Weighted clusters for the spin-1/2 Heisenberg model on the simplex-decorated square-octagon lattice, J = (1, 1, 1, 1)

Spins 1/2 sit on the infinite square-octagon lattice with every site replaced by a fully connected group of sites, one for each of its bonds. Its 2D cell has twelve sites (A1 to A4, B1 to B8), and A4(0,−1) is A4 shifted by (0,−1) cells. Each cell's 18 bonds form four symmetry classes:
class 1, J₁ = 1: A1–B1, A1–B3, A2–B2, A2–B4, A3–B6, A3–B8, A4–B5, A4–B7 (making three-site paths)
class 2, J₂ = 1: B1–B3, B2–B4, B5–B7, B6–B8 (making dimers)
class 3, J₃ = 1: B1–B2, B3–B6, B4–B5, B7–B8 (making dimers)
class 4, J₄ = 1: A1–A4(0,−1), A2–A3(1,0) (making dimers)
H = Σ J Sᵢ·Sⱼ counts each bond once, with ħ = 1. Bound the ground-state energy per site, e.

Bounds are rounded outwards (lower ones down, upper ones up). Gaps and percentages come from the printed numbers.

Let c₁, c₂, c₃, c₄ be the means of ⟨S·S⟩ over each class. Then e = (2/3)c₁ + (1/3)c₂ + (1/3)c₃ + (1/6)c₄. Adding angular momenta shows 2c₁ + c₄ ≥ −5/4 on a three-arm star (A1, B1, B3, A4(0,−1)) and c₁ + c₂ + c₃ ≥ −5/4 on a three-arm star (B1, A1, B2, B3). Multiplying by 1/6 and 1/3 and summing gives e ≥ −0.6250.

Any state bounds e from above. These repeat a unit along the given cell vectors, perhaps with commuting or disjoint gates on top, so that interval arithmetic can evaluate them on the infinite lattice.
optimized unit | repeated by | e ≤
twelve unentangled spins | (1,0) (0,1) | −0.25 + 10⁻⁶
twelve spins with 18 commuting gates exp(−iθSᶻSᶻ), one a bond, in local axes | (1,0) (0,1) | −0.4007
two 12-site clusters | (1,0) (0,2) | −0.4098
two 12-site clusters joined by four 4-site gates | (1,1) (1,−1) | −0.4497

For Anderson's cluster bound, spread one cell's total couplings, 8 for c₁, 4 for c₂, 4 for c₃ and 2 for c₄, over the matching terms in a cluster, to make an operator W. Averaged over its symmetry copies, ⟨W⟩ = 12e in the ground state, so e ≥ λ/12 for its lowest eigenvalue λ. The weights can be tuned, and other terms added with weights that cancel over equivalent places, since neither changes that average. These are six of 47 clusters tried with tuned weights, each the best trade-off of bound and simplicity in its size range, except III, picked as a weaker contrast:
I, B1 with its three neighbours and three further sites: B1, B3, A1, B2, B4, A2, A4(0,−1)
II, B1 with its three neighbours and five further sites: B1, B3, A1, B2, B4, A2, B6, A4(0,−1), B5(0,−1)
III, a class-4 bond with its four neighbours and four further sites: A1, A4(0,−1), B1, B3, B5(0,−1), B7(0,−1), B2, B6, B4(0,−1), B8(0,−1)
IV, B1 with its three neighbours and seven further sites: B1, B3, A1, B2, B4, A2, B6, A4(0,−1), B5(0,−1), B7(0,−1), B5
V, B1 with its three neighbours and nine further sites: B1, B3, A1, B2, B4, A2, B6, A4(0,−1), B8, A3, B5(0,−1), B7(0,−1), B5
VI, an octagon with its four neighbours and four further sites: B1, B2, B4, B5, B7, B8, B6, B3, A1, A2, A3, A4, A1(0,1), A2(−1,0), A3(1,0), A4(0,−1)

The table has certified lower bounds on e, with the number of free weights in brackets. The gap is from a row's best bound to the best trial state's energy, relative to that energy's magnitude, 0.4497.
cluster | sites | bonds by class | equal weights | tuned weights | added pair terms | added four-site terms | gap | seconds
I | 7 | 4+2+1+1 | −0.5517 | −0.4900 (4) | −0.4898 (8) | −0.4897 (27) | 8.9% | 0.2
II | 9 | 5+2+2+1 | −0.5399 | −0.4841 (6) | −0.4817 (14) | −0.4807 (52) | 6.9% | 0.6
III | 10 | 4+2+4+1 | −0.4940 | none free | none free | none free | 9.9% | <0.1
IV | 11 | 6+3+3+1 | −0.5263 | −0.4765 (9) | −0.4752 (28) | not run | 5.7% | 0.8
V | 13 | 8+4+3+1 | −0.5408 | −0.4732 (12) | −0.4727 (50) | not run | 5.1% | 8
VI | 16 | 8+4+4+4 | −0.4788 | none free | none free | not run | 6.5% | 8
On V, tuned weights close 74% of the gap from −0.5408 and added pair terms 0.55%. The 9 sites of II beat the 10 of III by 0.0133.

Number the sites of V from 1 to 13. Each row's terms share its weight evenly.
for | terms | equal weight | mean in a ground state of that W | tuned weight
c₁ | 1–3 | 1 | −0.104 | 2.27
c₁ | 2–3 | 1 | −0.090 | 2.1
c₁ | 4–6 | 1 | −0.270 | 0.84
c₁ | 5–6 | 1 | −0.217 | 0.38
c₁ | 7–10 | 1 | 0.000 | 0.66
c₁ | 8–11 | 1 | 0.000 | 0.76
c₁ | 8–12 | 1 | 0.000 | 0.76
c₁ | 9–10 | 1 | −0.750 | 0.23
c₂ | 1–2 | 1 | −0.158 | 2.13
c₂ | 4–5 | 1 | −0.052 | 0.94
c₂ | 7–9 | 1 | 0.000 | 0.66
c₂ | 11–12 | 1 | −0.750 | 0.27
c₃ | 1–4 | 4/3 | −0.615 | 2.09
c₃ | 2–7 | 4/3 | −0.703 | 1.75
c₃ | 5–13 | 4/3 | −0.674 | 0.16
c₄ | 3–8 | 2 | −0.721 | 2
Equal weights let c₁ be −0.750 on 9–10 but 0.000 on the equivalent 8–12. Tuning gives these two terms the weights 0.23 and 0.76, and both means become −0.195 in a mixture of the tuned W's lowest states. For total Sᶻ = 1/2, 3/2, 5/2, 7/2, 9/2, W's lowest levels are −5.6806, −5.6234, −5.4824, −5.0548, −2.9539, and no other sector goes below the least of them. With these rounded weights, interval Cholesky factorization proves W ≥ −5.6807, so e ≥ −0.4734. The table's −0.4732 comes from a separate certificate, with the weights tuned to seven decimals.

That optimum still tells apart operators that the lattice makes equivalent. Added terms equalize the set below, the best of up to four tried, using four of the 38 further free weights.
added terms | mean beforehand | weight
S·S on 1–10 | −0.038 | 0.0604
S·S on 2–6 | −0.033 | −0.0091
S·S on 3–5 | −0.030 | 0.0328
S·S on 3–9 | −0.068 | −0.0805
S·S on 10–13 | −0.043 | −0.0036
The 16 earlier weights are now 2.2511, 2.1271, 0.7989, 0.3886, 0.6494, 0.7801, 0.7801, 0.2247, 2.1191, 0.9207, 0.6844, 0.2758, 2.0507, 1.778, 0.1713, 2. With this rounding, W ≥ −5.6769, so e ≥ −0.4731, a gain of 0.0003. The table's −0.4727 comes from a separate certificate, with all 50 free weights tuned to seven decimals.

The best lower bound is the table's entry for V with added pair terms, whose certificate isn't printed. So −0.4727 ≤ e ≤ −0.4497, which is 0.1997 to 0.2227 below the unentangled state's −0.25. Diagonalizing 12 sites with periods (1,0) (0,1) gives an uncertified −0.4751, which the lower bound rules out for the infinite lattice.
uncertified mean | optimum of cluster V | best trial state | difference × coefficient in e
c₁ | −0.1958 | −0.0841 | 0.0745
c₂ | −0.1501 | −0.2926 | −0.0475
c₃ | −0.5919 | −0.5527 | 0.0131
c₄ | −0.5688 | −0.6716 | −0.0171
The last column adds up to 0.0230, which is cluster V's gap.

Retuning cluster V, without added terms, at other values of J₄ gives these bounds, beside its uncertified means:
J₄ | e ≥ | c₁ | c₂ | c₃ | c₄
0.25 | −0.4153 | −0.33 | −0.01 | −0.55 | −0.28
0.5 | −0.4306 | −0.27 | −0.07 | −0.57 | −0.44
0.75 | −0.4506 | −0.23 | −0.11 | −0.58 | −0.51
1.25 | −0.4980 | −0.16 | −0.20 | −0.59 | −0.62
1.5 | −0.5242 | −0.14 | −0.21 | −0.59 | −0.64
2 | −0.5793 | −0.11 | −0.26 | −0.59 | −0.68
Used as a trial state at another J₄, the original ground state has energy e + ((1/6)c₄)(J₄ − 1), which can't be below that row's bound. Since e ≤ −0.4497, J₄ = 0.25 gives c₄ ≤ (−0.4153 + 0.4497)/(−0.125) ≤ −0.275.